Delsarte–Yudin bounds for 40 particles on the sphere S² with the attractive–repulsive power law r⁴ − 8r

N = 40 classical particles lie on the unit sphere in ℝ³, and r is the chord between two. The energy E sums r⁴ − 8r over all 780 pairs, and E₀ is its minimum. Particles may coincide.

Bounds are rounded outwards (lower ones down, upper ones up). Gaps and the slack on the trial come from the printed bounds, and shares of the slack are rounded so that they add up.

Write r⁴ − 8r as f(t), with t = x·y = 1 − r²/2. The zonal polynomials of S² are P₁ = t, P₂ = (3t² − 1)/2, P₃ = (5t³ − 3t)/2, P₄ = (35t⁴ − 30t² + 3)/8, P₅ = (63t⁵ − 70t³ + 15t)/8, … By the addition theorem, each structure factor S_k = 1 + (1/20) Σ_pairs P_k(t) is a sum of squares. For h = Σ c_k P_k,
E = 800 c₀ − 20 h(1) + Σ_pairs (f − h) + 20 Σ_(k≥1) c_k S_k,
so E₀ ≥ 800 c₀ − 20 h(1) if h ≤ f and c₁, c₂, … ≥ 0. Numerically f = −5.33 − 1.60 P₁ + 4.19 P₂ + 0.711 P₃ + 0.416 P₄ + 0.274 P₅ + 0.194 P₆ + … The negative P₁ term rules out h = f.

Linear programs find h, and interval arithmetic proves h ≤ f. The dual optimum (uncertified) gives a particle w partners at each contact point t, and its first negative S_k shows the least degree worth trying next.
degree | t (w) with w ≥ 0.01 | f(t) | lower bound | next S_k ≤ −0.002 (k ≤ 30) | seconds
1 | 0.206 (39) | −7.56 | −5897 | S₂ = −16 | 0.02
2 | 0.562 (39) | −6.72 | −5241 | S₃ = −15 | 0.05
3 | 0.024 (18.2), 0.769 (20.8) | −7.367, −5.224 | −4854 | S₅ = −6.9 | 0.04
5 | 0.133 (21.7), 0.83 (17.3) | −7.528, −4.549 | −4839 | S₆ = −11 | 0.06
7 | −0.112 (11.4), 0.455 (16.3), 0.881 (11.4) | −6.984, −7.164, −3.846 | −4794 | S₈ = −4.6 | 0.06
9 | −0.187 (8.2), 0.263 (12), 0.666 (11.8), 0.923 (7) | −6.69, −7.54, −6.092, −3.116 | −4779 | S₁₁ = −2.6 | 0.05
12 | −0.235 (6.4), 0.141 (9.3), 0.496 (10), 0.775 (8.4), 0.942 (4.8) | −6.472, −7.534, −7.016, −5.164, −2.711 | −4774 | S₁₄ = −0.52 | 0.07
16 | −0.257 (5.6), 0.064 (7), 0.343 (7.7), 0.614 (8.6), 0.835 (6.7), 0.953 (3.4) | −6.364, −7.441, −7.444, −6.433, −4.487, −2.444 | −4773 | S₁₇ = −0.41 | 0.07
30 | −0.269 (5), …, 0.627 (5.4), 0.761 (3.9), 0.876 (4.8), 0.96 (2.6) | −6.303, …, −6.353, −5.303, −3.922, −2.256 | −4772 | – | 0.1

The best of 300 descents has, numerically, the point group Cs and 22 kinds of site, with t from −0.57 to 0.959. Its S_k start 16, 0.97, 0.85, 1.0, 0.0042, 0.38. Its verified energy gives −4772 ≤ E₀ ≤ −4666. Random positions average −4160, so the correlation energy (the amount that the upper bound saves) is 506. Relative to the correlation energy, the gap is 243% at degree 1, 114% at 2, 37% at 3, 34% at 5, 25% at 7, 22% at 9, 21% at 12, 21% at 16 and 21% at 30.

A short certificate is exactly
h = −6.005 + 2.42 P₂ + 1.84 P₃ + 0.09 P₅ + 0.38 P₆ + 0.02 P₈ + 0.1 P₉,
with h ≤ f proved on 19 subintervals. It has h(1) = −1.155 against f(1) = 0, so E₀ ≥ −4781. Its slack on the trial is 115. From unrounded values, the S_k supply 71.6% of that, including S₂ (41.2%), S₃ (27.5%) and S₆ (2.5%). The table shares out the rest, assigning the trial's pairs to the nearest local minimum of f − h.
t | P₂, P₃, P₅, P₆, P₈, P₉ | f | h | pairs | share of slack
−0.183 | −0.45, 0.259, −0.291, −0.114, 0.001, −0.257 | −6.707 | −6.712 | 169 | 23.7%
0.253 | −0.404, −0.339, 0.341, 0.031, −0.159, 0.171 | −7.546 | −7.550 | 234 | 1.7%
0.677 | 0.187, −0.24, −0.326, −0.05, 0.318, 0.215 | −6.013 | −6.013 | 225 | 1.0%
0.921 | 0.772, 0.572, 0.11, −0.1, −0.37, −0.408 | −3.155 | −3.160 | 152 | 2.0%

The same h gives E₀ ≥ −3.0025N² + 0.5775N for every N.
N | lower | upper
38 | −4314 | −4210
39 | −4545 | −4435
40 | −4781 | −4666
41 | −5024 | −4903
42 | −5273 | −5145